Proving Temple's hypothesis for ¹A′, ³A′ and ³A″ in BeH₂⁴⁺ (triangle with sides R and 3R/2 at 60°, R = 1.25 bohr)

Two electrons move in the continuum around fixed nuclei: H(1) is a distance R from H(2) and Be is 3R/2 from it, at an angle of 60°, where R = 1.25. In atomic units Ĥ = h₁ + h₂ + 1/r₁₂, with h = −∇²/2 − 1/r_H(1) − 1/r_H(2) − 4/r_Be. Energies omit the nuclear repulsion, 1/1.25 + 4/1.654 + 4/1.875 ≈ 5.352. The point group is Cs, with H(1) at (1.16, 0, 0), H(2) at (0.71, −1.17, 0) and Be at (−0.47, 0.29, 0). In each of the sectors ¹A′ (totally symmetric), ³A′ and ³A″ (transforming like z), the levels are E₀ ≤ E₁ ≤ …, with each multiplet counted once. How much repulsion must a bound on E₁ keep for Temple's inequality to bound E₀?

Bounds are rounded outwards (lower ones and ρ down, upper ones up). Gaps and widths come from the printed numbers, and the gaps are rounded up.

For a normalized ψ of K symmetrized correlated Gaussians, λ = ⟨Ĥ⟩ is an upper bound and r = (Ĥ − λ)ψ is the residual. If λ < ρ ≤ E₁, then (Ĥ − E₀)(Ĥ − ρ) ≥ 0, which gives Temple's E₀ ≥ λ − ‖r‖²/(ρ − λ). Even with half its kinetic energy, h is certified to stay above −18.5. So with T the electrons' kinetic energy and any s > 0, Ĥ + c ≥ (T + s)/2 for c = 37 + s/2. Dividing the product by Ĥ + c discounts the residual's short wavelengths, and gives the weighted bound E₀ ≥ λ − μ(ρ + c)/(ρ − λ) for a certified μ ≥ 2⟨r|(T + s)⁻¹|r⟩. Both norms are rounded up far enough to cover the rounding of λ.

The states of h below −1.36 are counted by the eigenvalues above 1 of its Birman–Schwinger kernel. Expanding that in 1518 Sturmians, with a bound on the rest, shows that eigenvalue number 15 is at most 0.97, so there are only 14: 10×a′ + 4×a″. Gaussian orbitals |i⟩ approximate those, and 11×a′ + 4×a″ more, marked °, allow for correlation. Bounds on their residuals prove h ≥ Σ eᵢ|i⟩⟨i| − 1.36(1 − P), where P projects on all 29. These are the main ones used below, with their radius about the centre of charge, their mean inverse distance from each kind of centre (which shows where they sit) and their e:

orbital | √⟨r²⟩ | ⟨1/r_H(1)⟩ | ⟨1/r_H(2)⟩ | ⟨1/r_Be⟩ | e
1a′ | 0.693 | 0.61 | 0.54 | 4.00 | −9.146
2a′ | 1.20 | 1.18 | 1.00 | 0.89 | −3.847
3a′ | 1.34 | 0.67 | 0.63 | 0.98 | −3.141
1a″ | 1.34 | 0.59 | 0.53 | 1.03 | −3.056
4a′ | 1.7 | 0.43 | 0.40 | 1.05 | −2.805
5a′ | 1.7 | 0.76 | 0.97 | 0.80 | −2.368
6a′ | 1.8 | 0.90 | 0.75 | 0.66 | −2.171
2a″ | 2.0 | 0.61 | 0.59 | 0.59 | −1.924
3a″ | 2.2 | 0.47 | 0.45 | 0.53 | −1.708
9a′ | 2.9 | 0.39 | 0.37 | 0.50 | −1.565
4a″ | 2.9 | 0.36 | 0.34 | 0.51 | −1.536
11a′° | 2.2 | 0.67 | 0.68 | 0.69 | −1.205
5a″° | 2.1 | 0.47 | 0.44 | 0.98 | −0.800
15a′° | 2.2 | 0.75 | 0.71 | 0.75 | −0.554
6a″° | 2.1 | 0.64 | 0.55 | 0.85 | −0.526
19a′° | 1.0 | 0.78 | 0.63 | 3.16 | 2.405

Without repulsion a configuration has its bare energy, the sum of its e. A state with an electron outside P is only known to lie above −9.146 − 1.36 = −10.506, a ceiling on every bound from these orbitals. Bazley's projection restores part of the repulsion: by Cauchy–Schwarz, 1/r₁₂ is at least the operator that is (Q r₁₂ Q)⁻¹ on a set Q of configurations and 0 elsewhere, so that replacement lowers every level. A bound is set either by an eigenvalue of the matrix inside Q or by something left outside. Q starts from the lowest two configurations. Each later step adds the lowest one outside if that holds the bound down, and otherwise the one that gains most at that step. The first few give a certificate: with their bare energies D on a diagonal and a rounded matrix M ≥ Q r₁₂ Q, completing squares in D + M⁻¹ − x leaves as many negative ones as there are eigenvalues below x. That is done with the exact M⁻¹ and shown rounded, without terms under 0.0005, and rounding M and x can leave it a little below the table's row for the same configurations. The conclusions use each table's last row, and not these short certificates. Each table also shows how far below λ the two bounds on E₀ fall with that ρ, rounded up.

¹A′ has 21·22/2 (a′⊗a′) + 8·9/2 (a″⊗a″) = 267 configurations. With K = 128 (8.2 s), λ = −15.9429652, ‖r‖² = 1.29, s = 10, c = 42 and μ = 2.97×10⁻⁶.

added to Q | its bare energy | ρ set by | ρ | ρ − λ | Temple gap | weighted gap
nothing |  | 1a′ 2a′ | −12.993 | 2.9499652 | 0.438 | 0.0000293
(1a′)² | −9.146 − 9.146 = −18.292 | 1a′ 2a′ | −12.993 | 2.9499652 | 0.438 | 0.0000293
1a′ 2a′ | −9.146 − 3.847 = −12.993 | Q's matrix | −12.303 | 3.6399652 | 0.355 | 0.0000243
1a′ 5a′ | −9.146 − 2.368 = −11.514 | 1a′ 3a′ | −12.287 | 3.6559652 | 0.353 | 0.0000242
1a′ 3a′ | −9.146 − 3.141 = −12.287 | Q's matrix | −12.275 | 3.6679652 | 0.352 | 0.0000241
1a′ 11a′° | −9.146 − 1.205 = −10.351 | Q's matrix | −12.265 | 3.6779652 | 0.351 | 0.0000241
1a′ 19a′° | −9.146 + 2.405 = −6.741 | Q's matrix | −12.254 | 3.6889652 | 0.350 | 0.0000240
all 267 |  | Q's matrix | −12.206 | 3.7369652 | 0.346 | 0.0000237

Dropping the repulsion already gives ρ > λ. For the first three, with x = −12.275:

rows of M | rows of M⁻¹, to four decimals | diagonal of D + M⁻¹ − x
0.549  −0.098  −0.062 | 1.8590  0.1501  0.0951 | −4.1580
−0.098  1.474  −0.410 | 0.1501  0.7349  0.1672 | 0.0169
−0.062  −0.410  1.858 | 0.0951  0.1672  0.5783 | 1.3393

The quadratic form is about −4.158(v₁ − 0.036v₂ − 0.023v₃)² + 1.341(v₃ + 0.127v₂)² + 0.0006v₂². Outside Q nothing is below 1a′ 3a′ at −12.287, so E₁ ≥ −12.287.

³A′ has 21·20/2 (a′⊗a′) + 8·7/2 (a″⊗a″) = 238 configurations. With K = 256 (23 s), λ = −12.258899, ‖r‖² = 1.12, s = 10, c = 42 and μ = 1.19×10⁻⁵.

added to Q | its bare energy | ρ set by | ρ | ρ − λ | Temple gap | weighted gap
nothing |  | 1a′ 3a′ | −12.287 | −0.028101 | no bound | no bound
1a′ 2a′ | −9.146 − 3.847 = −12.993 | 1a′ 3a′ | −12.287 | −0.028101 | no bound | no bound
1a′ 3a′ | −9.146 − 3.141 = −12.287 | 1a′ 4a′ | −11.951 | 0.307899 | 3.64 | 0.001162
1a′ 4a′ | −9.146 − 2.805 = −11.951 | Q's matrix | −11.549 | 0.709899 | 1.58 | 0.000511
1a′ 9a′ | −9.146 − 1.565 = −10.711 | Q's matrix | −11.533 | 0.725899 | 1.55 | 0.000500
1a′ 15a′° | −9.146 − 0.554 = −9.700 | Q's matrix | −11.523 | 0.735899 | 1.53 | 0.000493
1a′ 6a′ | −9.146 − 2.171 = −11.317 | Q's matrix | −11.517 | 0.741899 | 1.51 | 0.000489
all 238 |  | Q's matrix | −11.475 | 0.783899 | 1.43 | 0.000464

In this order it takes two configurations to lift ρ above λ. For the first three, with x = −11.55:

rows of M | rows of M⁻¹, to four decimals | diagonal of D + M⁻¹ − x
1.514  −0.022  −0.086 | 0.6629  0.0106  0.0404 | −0.7801
−0.022  1.355  0.007 | 0.0106  0.7382  −0.0030 | 0.0012
−0.086  0.007  1.411 | 0.0404  −0.0030  0.7112 | 0.3102

The quadratic form is about −0.780(v₁ − 0.014v₂ − 0.052v₃)² + 0.312(v₃ − 0.008v₂)² + 0.0013v₂². Outside Q nothing is below 1a′ 5a′ at −11.514, so E₁ ≥ −11.55, against the table's −11.549.

³A″ has 21·8 (a′⊗a″) = 168 configurations. With K = 256 (37 s), λ = −11.338719, ‖r‖² = 1.23, s = 10, c = 42 and μ = 1.64×10⁻⁵.

added to Q | its bare energy | ρ set by | ρ | ρ − λ | Temple gap | weighted gap
nothing |  | 1a′ 2a″ | −11.070 | 0.268719 | 4.58 | 0.001888
1a′ 1a″ | −9.146 − 3.056 = −12.202 | 1a′ 2a″ | −11.070 | 0.268719 | 4.58 | 0.001888
1a′ 2a″ | −9.146 − 1.924 = −11.070 | 1a′ 3a″ | −10.854 | 0.484719 | 2.54 | 0.001054
1a′ 3a″ | −9.146 − 1.708 = −10.854 | 1a′ 4a″ | −10.682 | 0.656719 | 1.88 | 0.000783
1a′ 4a″ | −9.146 − 1.536 = −10.682 | Q's matrix | −10.582 | 0.756719 | 1.63 | 0.000681
1a′ 5a″° | −9.146 − 0.800 = −9.946 | Q's matrix | −10.558 | 0.780719 | 1.58 | 0.000661
1a′ 6a″° | −9.146 − 0.526 = −9.672 | Q's matrix | −10.552 | 0.786719 | 1.57 | 0.000656
all 168 |  | Q's matrix | −10.539 | 0.799719 | 1.54 | 0.000646

Dropping the repulsion already gives ρ > λ. For the first three, with x = −10.583:

rows of M | rows of M⁻¹, to four decimals | diagonal of D + M⁻¹ − x
1.301  −0.247  0.003 | 0.7859  0.0908  −0.0006 | −0.8331
−0.247  2.137  −0.012 | 0.0908  0.4785  0.0025 | −0.0085
0.003  −0.012  2.190 | −0.0006  0.0025  0.4566 | 0.1856

The quadratic form is about −0.833(v₁ − 0.109v₂ + 0.001v₃)² + 0.186(v₃ + 0.013v₂)² + 0.0013v₂². Outside Q nothing is below 1a′ 4a″ at −10.682, so E₁ ≥ −10.682.

Below, E₀ is enclosed by λ and the smallest gap. Separate Ritz calculations bound E₁ from above. The width of E₀'s enclosure is given relative to the ionization energy (the ion's ground energy, from a separate trial function, less this level's upper bound: −9.142 + 15.942 = 6.800 for ¹A′, −9.142 + 12.258 = 3.116 for ³A′, −9.142 + 11.338 = 2.196 for ³A″).

sector | leading configurations of E₀ → E₁ (uncertified) | E₀ | width | E₁ | E₁ − E₀
¹A′ | (1a′)² (98%) → 1a′ 2a′ (95%) | [−15.9429889, −15.9429652] | 0.00035% | [−12.206, −12.182] | [3.736, 3.761]
³A′ | 1a′ 2a′ (97%) → 1a′ 3a′ (94%) | [−12.259363, −12.258899] | 0.015% | [−11.475, −11.463] | [0.783, 0.797]
³A″ | 1a′ 1a″ (95%) → 1a′ 2a″ (96%) | [−11.339365, −11.338719] | 0.029% | [−10.539, −10.498] | [0.799, 0.842]

The second Ritz value of ψ's Gaussians, −12.136 in ¹A′ and −11.406 in ³A′, is above E₁ and would be a false ρ. The lowest triplet is ³A′, as the same methods give ³A″ ≥ −11.339365.